Delsarte–Yudin bounds for 72 axes on ℝP⁵ with the exponential repulsion exp(−5r)

N = 72 undirected axes in ℝ⁶ act as classical particles. Two at an angle θ have the distance r = sin θ. The energy E sums exp(−5r) over all 2556 pairs, and E₀ is its minimum.

Bounds are rounded outwards (lower ones down, upper ones up). Gaps come from the printed bounds.

Write exp(−5r) as f(t), with t = cos²θ. The zonal polynomials of ℝP⁵ are P₁ = (6t − 1)/5, P₂ = (80t² − 48t + 3)/35, P₃ = (112t³ − 120t² + 30t − 1)/21, P₄ = (2304t⁴ − 3584t³ + 1680t² − 240t + 5)/165, … By the addition theorem, each structure factor S_k = 1 + (1/36) Σ_pairs P_k(t) is a sum of squares. For h = Σ c_k P_k,
E = 2592 c₀ − 36 h(1) + Σ_pairs (f − h) + 36 Σ_(k≥1) c_k S_k,
so E₀ ≥ 2592 c₀ − 36 h(1) if h ≤ f and c₁, c₂, … ≥ 0.

Where should h touch f? The uniform moments are ⟨t^j⟩ = 1/6, 1/16, 1/32, 7/384, … If S₁ to S_m vanished, a particle's 71 partners would have Σ t^j = 72⟨t^j⟩ − 1 = 11, 7/2, 5/4, 5/16, … up to j = m. Rule m, the Gauss or Radau quadrature for these sums, puts w partners at each root t of a polynomial. As f's derivatives are nonnegative, its Hermite interpolant there is an h ≤ f. Each has c_k ≥ 0, and proves E₀ ≥ 36 Σ w f. The last column is the rule's own 1 + Σ w P_(m+1)(t), which no real configuration can make negative. All entries are calculated from the unrounded t and w.
m | polynomial | t (w) | f(t) | lower bound | S_(m+1)
1 | 71t − 11 | 0.155 (71) | 0.01009 | 25.78 | −4.1
2 | t(22t − 7) | 0 (36.43), 7/22 (34.57) | 0.006738, 0.01611 | 28.880 | −0.73
3 | 170t² − 67t + 2 | 0.033 (44.59), 0.362 (26.41) | 0.007314, 0.01841 | 29.2403 | 1.9
At m = 4, the rule has a root outside (0, 1). Rule 3 has S₅ = 1.4, S₆ = −0.15, S₇ = 1.8, S₈ = 0.78, S₉ = 1.0.

For an explicit h of degree 3, round the nodes to 0.05, 0.05, 0.35, 0.35 (doubled where h is tangent). Calculated unrounded and shown to 7 decimals, f's divided differences are
order 0: 0.0076473, 0.0076473, 0.0177543, 0.0177543
order 1: 0.019615, 0.0336898, 0.0550537
order 2: 0.0469159, 0.071213
order 3: 0.0809903
h = 0.0076473 + 0.019615(t − 0.05) + 0.0469159(t − 0.05)² + 0.0809903(t − 0.05)²(t − 0.35)
= 0.006713 + 0.0179606t + 0.0104702t² + 0.0809903t³
= 0.0128918 + 0.0455117 P₁ + 0.0425449 P₂ + 0.0151857 P₃.
Here f − h = (t − 0.05)²(t − 0.35)² f⁽⁴⁾(ξ)/24 ≥ 0, h(1) = 0.1161341 and E₀ ≥ 29.234.

Rule 3 violates S₆ ≥ 0. Linear programs go further, with h ≤ f proved in interval arithmetic.
degree | k > 3 held at S_k ≈ 0 | nearest shells t (w) with w ≥ 0.01, uncertified | lower bound | next S_k ≤ −0.002 (k ≤ 16) | seconds
6 | 6 | 0 (8.94), 0.043 (36.03), 0.363 (26.03) | 29.2452 | – | 0.05

The best of 1000 numerical descents has, numerically, 72 inequivalent sites, with t from 0 to 0.482. Its verified energy gives 29.2452 ≤ E₀ ≤ 29.3153. Random positions average 35.622, so the correlation energy (the amount that the upper bound saves) is 6.307. Relative to the correlation energy, the gap is 56% at degree 1, 6.9% at 2, 1.2% at 3 and 1.1% at 6.

Of the remaining gap of 0.0701, Σ (f − h) supplies 49.5% (all shares are uncertified, and from unrounded values). Here the trial's pairs are assigned to the relaxed optimum's nearest shell in t:
r | partners, relaxed | partners, trial | share of gap
0.798 | 26.0 | 26.5 | 42.6%
0.978 | 36.0 | 20.72 | 6.6%
1.000 | 8.94 | 23.78 | 0.3%
The S_k supply 50.5%. Forbidding P_k at degree 6 adds the last column to the relative gap. A 0 means zero within the solvers' tolerance.
k | c_k | relaxed S_k | trial S_k | share of gap | loss
1 | 0.0461 | 0 | 5.0×10⁻⁵ | 0.1% | 172%
2 | 0.0438 | 0 | 0.0012 | 2.8% | 51%
3 | 0.0160 | 0 | 0.018 | 14.9% | 4.7%
4 | 0 | 2.0 | 2.1 | 0% | 0
5 | 0 | 1.3 | 0.80 | 0% | 0
6 | 0.000912 | 0 | 0.70 | 32.7% | 0.077%

No slack term can exceed the gap, so a ground state has every r ≥ 0.37 (by interval bounds on the last f − h; the trial's least is 0.720) and S₁ ≤ 0.0701/(36c₁) ≤ 0.043.